Frustrating spins 1/2 on a polyhedron of 6 triangles, 3 quadrilaterals and 1 hexagon

All 10 sites have spin s = 1/2. H = Σ J Sᵢ·Sⱼ over 18 bonds:
J = 1 on 1–2, 1–7, 2–3, 2–4, 2–6, 3–10, 4–5, 4–10, 5–6, 5–8, 6–7, 7–8, 7–9, 8–10, 9–10
J = x on 1–6, 3–4, 8–9
As x rises from 0, bound the first point x* at which the ground state's total spin changes.

Bounds are rounded outwards (lower ones down, upper ones up), and the intercepts and slopes of the states' lines are rounded up. Percentages come from the printed bounds.

Write H = A + xB. For x ≤ 0, Lieb–Mattis applies to the sublattices {1,3,4,6,8,9} and {2,5,7,10}, of spins 6×1/2 = 3 and 4×1/2 = 2, so S = 1. Let E be the lowest energy with S = 1, and F that of the other 5 sectors. Certified diagonalization (<0.1 s) gives, at x = 0:
S | multiplets | energy ≥ | slope ⟨B⟩ ≤
0 | 42 | −4.612 | 0.322
1 | 90 | −5.518 | 0.695
2 | 75 | −4.216 | 0.708
3 | 35 | −2.209 | 0.709
4 | 9 | 0.525 | 0.723
The one sector left out has energy ≥ 3.749.

Split B into solvable pieces:
  S₁·S₆ ≥ −(1/2)×(1/2 + 1) = −0.75; likewise S₃·S₄ and S₈·S₉
So B ≥ −3×0.75 = −2.25. By Weyl, F ≥ −4.612 − 2.25x while E's state at x = 0 gives E ≤ −5.517 + 0.695x, so x* ≥ 0.905/2.945 ≥ 0.307.

E and F are concave, so they lie above their chords and below their states' lines ⟨A⟩ + x⟨B⟩. The spin holds while one of E's lines is under F's chords, and has changed once one of F's lines is under E's chords. A coarse scan first finds the spin changed at x = 1.5, so start there.
x = 1.5: E ≥ −4.615 with line −4.551 − 0.041x, and F ≥ −4.988 (S = 0) with line −4.158 − 0.553x.
  −5.517 + 0.695x minus F's chord is −0.905 at 0 and 0.5135 at 1.5, so x* ≥ 1.5×0.905/1.4185 ≥ 0.95.
  −4.158 − 0.553x minus E's chord is 1.36 at 0 and −0.3725 at 1.5, so x* ≤ 1.5×1.36/1.7325 ≤ 1.18.
x = 1.1: E ≥ −4.797 with line −5.441 + 0.587x, and F ≥ −4.788 (S = 0) with line −4.288 − 0.453x.
  [0, 1.1] is safe: at worst, at 1.1, −4.795 < −4.788.
  −5.441 + 0.587x minus F's chord is −0.0073 at 1.1 and 0.4275 at 1.5, so x* ≥ 1.1 + 0.4×0.0073/0.4348 ≥ 1.1067.
  −4.288 − 0.453x minus E's chord is 0.0107 at 1.1 and −0.3525 at 1.5, so x* ≤ 1.1 + 0.4×0.0107/0.3632 ≤ 1.1118.
x = 1.115: E ≥ −4.7875 with line −5.4367 + 0.5824x, and F ≥ −4.7948 (S = 0) with line −4.2855 − 0.4566x.
  −5.4367 + 0.5824x minus F's chord is −0.00806 at 1.1 and 0.007476 at 1.115, so x* ≥ 1.1 + 0.015×0.00806/0.015536 ≥ 1.1077.
  −4.2855 − 0.4566x minus E's chord is 0.00924 at 1.1 and −0.007109 at 1.115, so x* ≤ 1.1 + 0.015×0.00924/0.016349 ≤ 1.1085.

So 1.1077 ≤ x* ≤ 1.1085. The width is 0.072% of the lower end, and Weyl's bound reached 28% of that end. To first order in x, S = 0 would cross at (−4.612 + 5.518)/(0.695 − 0.322) ≈ 2.43. Classical spins start to cant near 1.00. Further diagonalization finds a ground state with S = 0 at x = 1.12, 1.5 and 2; S = 1 at x = 3, 5 and 10.